A one-dimensional cluster ABC with contact forces

The real line holds one particle A of mass 2, one particle B of mass 1 and a fixed centre C. H = Σpᵢ²/2mᵢ + Σgᵢⱼδ(xᵢ − xⱼ) over three pairs (ħ = 1), where g(AB) = −1, g(AC) = −4 and g(BC) = −1. Is ABC stable, and where is the bottom E of its spectrum?

Decimal bounds, including those on the margin of stability, are rounded outwards (lower ones down, upper ones up). Percentages come from the printed bounds.

A pair of reduced mass μ has the cusp exp(−κ|x|), with κ = −μg: κ(AB) = 1 × 2/3 = 2/3, κ(AC) = 4 × 2 = 8 and κ(BC) = 1 × 1 = 1. So AB is bound at −½ × 2/3 × 1 = −1/3, AC is bound at −½ × 8 × 4 = −16 and BC is bound at −½ × 1 × 1 = −1/2.

Share each particle's kinetic energy equally among its attractive pairs (two for A, two for B), which then have reduced masses μ(AB) = 4/3, μ(AC) = 4 and μ(BC) = 2. That gives E ≥ −Σμg²/2 = −101/3 ≥ −33.6667.

Barta: E is at least the least Hψ/ψ of any positive ψ. The product ψ of the three cusps cancels every δ, and decays in each gap at the rate a = Σκ of the pairs spanning it. With vᵢ = −∂ᵢ ln ψ/mᵢ, the three orderings up to reflection have
ordering | a | v | Hψ/ψ = −Σ½mv² | probability
ABC | 26/3, 9 | −13/3, −1/3, 0 | −169/9 − 1/18 = −113/6 | 5/58
ACB | 26/3, 5/3 | −13/3, 0, 5/3 | −169/9 − 25/18 = −121/6 | 27/58
BAC | 5/3, 9 | −5/3, −11/3, 0 | −25/18 − 121/9 = −89/6 | 13/29
The least value, in ACB, proves E ≥ −121/6 ≥ −20.1667. The probabilities go as 1/Πa, and averaging gives E ≤ −3073/174 ≤ −17.6609.

The v need not be a gradient. Squaring ∂ᵢ + mᵢvᵢ proves E ≥ −max Σ½mv² whenever the separation speeds of two neighbours, before and after their exchange, add up to at least −2g: 2 for AB, 8 for AC and 2 for BC. The centre C keeps v = 0. The optimum rounds to this, with v reversed and negated in mirror images.
ordering | v | Σ½mv²
ABC | −4.21, −0.29, 0 | 17.76615
ACB | −4.04, 0, 1.71 | 17.78365
BAC | −2.04, −3.96, 0 | 17.7624
In ACB, for instance, AC has 4.04 + 3.96 = 8 with CAB and CB has 1.71 + 0.29 = 2 with ABC. Hence E ≥ −17.78365.

For an upper bound, let the rate in a gap depend freely on the two groups that it separates: a = 8.4 for A–BC, 1.8 for B–AC and 9.4 for C–AB.
ordering | probability | v | Σ½mv² | contacts Σga
ABC | 0.0918 | −4.2, −1, 0 | 18.14 | −8.4 − 9.4 = −17.8
ACB | 0.4796 | −4.2, 0, 1.8 | 19.26 | −33.6 − 1.8 = −35.4
BAC | 0.4286 | −1.8, −3.8, 0 | 16.06 | −1.8 − 37.6 = −39.4
The unrounded entries give E ≤ −17.7122, and sums of 3, 8 and 24 such functions give −17.7259, −17.7398 and −17.7411 (0.55 s).

Against E ≤ −17.7411, relative gaps are 90% for shared kinetic energy, 14% for Barta and 0.18% for the unrounded v, whose bound is −17.7734 (9 ms). Uncertified, the optimum's multipliers (and the trial state) give probability 0.498 (0.490) to ACB, 0.404 (0.417) to BAC and 0.098 (0.093) to ABC, while ⟨δ⟩ is 1.65 (1.58) for AB, 8.05 (8.05) for AC and 1.70 (1.71) for BC.

Thresholds are −16 for B + AC, −1/2 for A + BC and −1/3 for C + AB. So ABC is stable, by at least 1.7411 and at most 1.7734, against B + AC.